O(6) quantum rotors on the honeycomb lattice

Each site of the infinite honeycomb lattice has a unit vector n with 6 components, whose squared angular momentum L² has levels l(l + 4). A site has 3 neighbours.
H = ½ Σ L_i² − 2 Σ_⟨ij⟩ n_i·n_j.
Bound the ground-state energy per site, e.

Bounds are rounded outwards (lower ones down, upper ones up). Gaps come from the printed bounds.

Write the coupling as −3n·γn, where the matrix γ has 1/3 on bonds. Then −1 ≤ γ ≤ 1, and dropping L² gives e ≥ −3. Next give each bond the share |γ_ij| of its ends' kinetic energy. Its ground state is rotation invariant, and there it is |γ_ij| times the pendulum L² − 6 cos θ, with cos θ = n_i·n_j, which is tridiagonal on the zonal harmonics C_l, since cos θ C_l = ((l + 4)C_(l+1) + l C_(l−1))/(2l + 4). Its off-diagonal entries are negative, so putting any positive numbers in place of the C_l bounds it by the least ratio of a row's value to its C_l. Successive ratios C_l/C_(l−1) = 0.182, 0.119, 0.101, 1, 1, … give at least −1.093. The shares add up to ½ per site, so e ≥ −0.547.

Completing a square gives L_i² ≥ div F_i − F_i² for any tangent field F_i. For a matrix B = b(γ), let F_i be the part of (Bn)_i tangent to the sphere, and s = n_i·(Bn)_i. Then L_i² ≥ 5(B_ii − s) + s² − (Bn)_i², and s² − 5s ≥ −25/4. What is left of H is a quadratic form in unit vectors, which its extreme eigenvalue bounds, so
e ≥ (5/2) tr b − 25/8 − ½ max(b² + 6γ),
with the trace taken per site and the maximum over −1 ≤ γ ≤ 1. Closed walks give tr γ² = 3/3² = 1/3, tr γ⁴ = 15/3⁴ and tr γ⁶ = 93/3⁶, while tr γ = tr γ³ = tr γ⁵ = 0.
b = 2.88 − 1.04γ has tr b = 2.88 and b² + 6γ = 8.2944 + 0.0096γ + 1.0816γ² ≤ 9.386, so e ≥ −0.618.
b = 2.86 − 1.11γ − 0.25γ² has tr b ≈ 2.77667 and b² + 6γ = 8.1796 − 0.3492γ − 0.1979γ² + 0.555γ³ + 0.0625γ⁴ ≤ 8.255, so e ≥ −0.311.
b = 2.83 − 1.06γ − 0.25γ² − 0.1γ³ has tr b ≈ 2.74667 and b² + 6γ = 8.0089 + 0.0004γ − 0.2914γ² − 0.036γ³ + 0.2745γ⁴ + 0.05γ⁵ + 0.01γ⁶ ≤ 8.017, so e ≥ −0.267.
The spherical model's b = √(7.66 − 6γ) has tr b ≥ 2.6869 by Gauss quadrature, so e ≥ −0.238.

From above, independent rotors with |ψ|² = exp(κ cos θ) have ⟨cos θ⟩ = m(κ) = I₃(κ)/I₂(κ) and energy (5/8)κm − 3m². No κ that was tried goes below 0. Let h = 6γn. The Jastrow state |ψ|² = exp(½β Σ n·h) has, by parts, the energy ((5/8)β − ½)⟨n·h⟩. Take β = 0.36. Given the neighbours, n·h has the mean |h|m(β|h|). As m(x)/x falls, |h| ≤ 6, and ⟨h²⟩ ≥ 12 by Griffiths' inequality, ⟨n·h⟩ ≥ 2m(2.16) ≥ 0.6593, and e ≤ −0.181. Let |ψ|² be the distribution of the directions of Gaussian vectors, each component with covariance R = (6 + 3.2 − 6γ)^(−1/2). Their correlation ρ ≥ 0.1219 across bonds gives ⟨n_i·n_j⟩ = (75π/256)ρ ₂F₁(½, ½; 4; ρ²) ≥ 0.1122. The kinetic energy is ⅛ of the Fisher information under rotations, which forgetting the lengths can't raise. So it is at most (15/4)(R_ii (R⁻¹)_ii − 1) ≤ 0.1684, and e ≤ 0.1684 − 3 × 0.1122 ≤ −0.168.

The table collects the lower bounds, by the degree of b. Gaps to −0.181 are relative to the best trial state's |e|, 0.181.
method | e ≥ | gap | seconds
single bonds | −0.547 | 202% | –
degree 1 | −0.618 | 241% | 0.003
degree 2 | −0.311 | 72% | 0.004
degree 3 | −0.267 | 48% | 0.005
degree 5 | −0.240 | 33% | 0.007
degree 8 | −0.238 | 31% | 0.02
square root | −0.238 | 31% | 0.1
So −0.238 ≤ e ≤ −0.181. Second-order perturbation theory gives −(3/2 × 4)/30 ≈ −0.200, which isn't excluded. Spin waves give −3 + 5/2 × 2.313 ≈ 2.78, above a trial state.

With N components, the coupling scaled as N(N − 1), and the better lower bound's gap relative to the size of the upper bound:
N | factor | e ≥ (bonds) | e ≥ (square root) | e ≤ | state | gap
2 | 1/15 | −0.0377 | −0.0263 | −0.0124 | Jastrow | 112%
3 | 0.2 | −0.1119 | −0.0593 | −0.0368 | Jastrow | 61%
5 | 2/3 | −0.367 | −0.165 | −0.121 | Jastrow | 36%
9 | 2.4 | −1.304 | −0.536 | −0.432 | Jastrow | 24%
16 | 8 | −4.331 | −1.694 | −1.494 | Gaussian | 13%
32 | 496/15 | −17.78 | −6.78 | −6.36 | Gaussian | 6.6%